A wire network of seven cells at flux 1/5 per square

· 1 · · · ·
· 2 2 3 4 5
· 6 6 6 7 5
6 6 6 6 · ·

Equal digits mark the unit squares of one cell, and thin wires follow the cells' outlines. With f = 1/5 flux quanta per square, bound the lowest eigenvalue λ of (−i d/ds − a)², where a is the vector potential along a wire and junctions are Kirchhoff. In a superconductor, λ sets the Little–Parks shift of Tc.

Bounds are rounded outwards (lower ones down, upper ones up). Percentages come from the printed bounds.

From the picture's lower left corner, the junctions are at A(1, 3), B(2, 3), C(3, 3), D(4, 3), E(5, 3), F(1, 2), G(3, 2), H(4, 2), I(5, 2), J(4, 1), K(5, 1). A ring of length P whose flux is δ from an integer costs at least (2πδ/P)². Share out each wire's kinetic energy among rings:

cells enclosed | wires | P | flux | level | share | share×level ≥
1 | AB AB′ | 4 | 1/5 | π²/100 | 1/2 | 0.0493
2 | AB AF BC CG FG | 6 | 2/5 | 4π²/225 | 1/4 | 0.0438
5 | EI EK IK | 6 | 2/5 | 4π²/225 | 1/4 | 0.0438
6 | FG FJ GH HJ | 12 | 7/5 | π²/225 | 3/4 | 0.0328
3, 4 | CD CG DE EI GH HI | 6 | 2/5 | 4π²/225 | 1/4 | 0.0438
4, 7 | DE DH EI HJ IK JK | 6 | 2/5 | 4π²/225 | 1/4 | 0.0438
2, 3, 4, 6, 7 | AB AF BC CD DE EI FJ IK JK | 16 | 12/5 | π²/400 | 1/4 | 0.0061

No wire's shares may exceed 1 in all, and each wire collects share×level from every ring through it. The phase θ is for later.

wire | cells beside it | ℓ | θ = 2πf∫x dy | share used | cost per probability
AB | 1, 2 | 1 | 0 | 1 | 0.0493 + 0.0438 + 0.0061 = 0.0992
AB′ | 1 | 3 | −2π/5 | 1/2 | 0.0493
AF | 2 | 1 | −2π/5 | 1/2 | 0.0438 + 0.0061 = 0.0499
BC | 2 | 1 | 0 | 1/2 | 0.0438 + 0.0061 = 0.0499
CD | 3 | 1 | 0 | 1/2 | 0.0438 + 0.0061 = 0.0499
CG | 2, 3 | 1 | −6π/5 | 1/2 | 0.0438 + 0.0438 = 0.0876
DE | 4 | 1 | 0 | 3/4 | 0.0438 + 0.0438 + 0.0061 = 0.0937
DH | 3, 4 | 1 | −8π/5 | 1/4 | 0.0438
EI | 4, 5 | 1 | −2π | 1 | 0.0438 + 0.0438 + 0.0438 + 0.0061 = 0.1375
EK | 5 | 4 | −24π/5 | 1/4 | 0.0438
FG | 2, 6 | 2 | 0 | 1 | 0.0438 + 0.0328 = 0.0766
FJ | 6 | 8 | 6π/5 | 1 | 0.0328 + 0.0061 = 0.0389
GH | 3, 6 | 1 | 0 | 1 | 0.0328 + 0.0438 = 0.0766
HI | 4, 7 | 1 | 0 | 1/4 | 0.0438
HJ | 6, 7 | 1 | −8π/5 | 1 | 0.0328 + 0.0438 = 0.0766
IK | 5, 7 | 1 | −2π | 3/4 | 0.0438 + 0.0438 + 0.0061 = 0.0937
JK | 7 | 1 | 0 | 1/2 | 0.0438 + 0.0061 = 0.0499

The cheapest wire bounds the whole, so λ ≥ 0.0389, set by FJ. From above, London's trial state has constant modulus. If its phase winds (0, 1, 0, 0, 1, 1, 0) times around the cells, its loop currents 2πj obey Kirchhoff's equations, with lengths as resistances and winding − flux as the source:

4j₁ − j₂ = −1/5
−j₁ + 6j₂ − j₃ − 2j₆ = 1 − 2/5
−j₂ + 4j₃ − j₄ − j₆ = −1/5
−j₃ + 4j₄ − j₅ − j₇ = −1/5
−j₄ + 6j₅ − j₇ = 1 − 2/5
−2j₂ − j₃ + 12j₆ − j₇ = 1 − 7/5
−j₄ − j₅ − j₆ + 4j₇ = −1/5

Thus j ≈ (−0.03087, 0.07650, −0.05189, −0.05497, 0.08244, −0.02911, −0.05041), and Σj×(right side) ≈ 0.14464. Times 4π², over the total length 30, this gives λ ≤ 0.1904. The windings (0, 0, 0, 0, 1, 2, 0) give the next-lowest value, 0.1952.

Solving on each wire gives an exact count. The levels below k² number Σ⌊kℓ/π⌋ plus the negative pivots of the Hermitian matrix with diagonal Σ cot kℓ and off-diagonals −Σexp(iθ)/sin kℓ.

Here every kℓ is below π, so only the pivots count.

k | pivots, A to K | count
0.2979 | 7.32, 5.14, 7.51, 8.23, 5.50, 1.17, 4.95, 8.72, 6.10, 2.06, 0.0064 | 0
0.298 | 7.31, 5.14, 7.51, 8.22, 5.50, 1.16, 4.95, 8.71, 6.10, 2.05, −0.026 | 1

The count gives 0.088744 ≤ λ ≤ 0.088804. The rings reach 44% of that upper bound, and London's exceeds it by 114%.

The three methods at this and other fields:

flux f | rings' bound, best shares | λ | London's bound | windings
1/20 | 0.0197 | 0.0340 to 0.0341 | 0.0395 | (0, 0, 0, 0, 0, 0, 0)
1/10 | 0.0246 | 0.0475 to 0.0476 | 0.0557 | (0, 0, 0, 0, 0, 1, 0)
1/5 | 0.0400 | 0.088744 to 0.088804 | 0.191 | (0, 1, 0, 0, 1, 1, 0)
3/10 | 0.0310 | 0.0851 to 0.0852 | 0.189 | (0, 1, 0, 0, 1, 2, 0)
2/5 | 0.0296 | 0.0877 to 0.0878 | 0.234 | (0, 1, 0, 1, 1, 3, 0)
1/2 | 0.0618 | 0.0920 to 0.0921 | 0.282 | (0, 1, 1, 0, 1, 3, 1)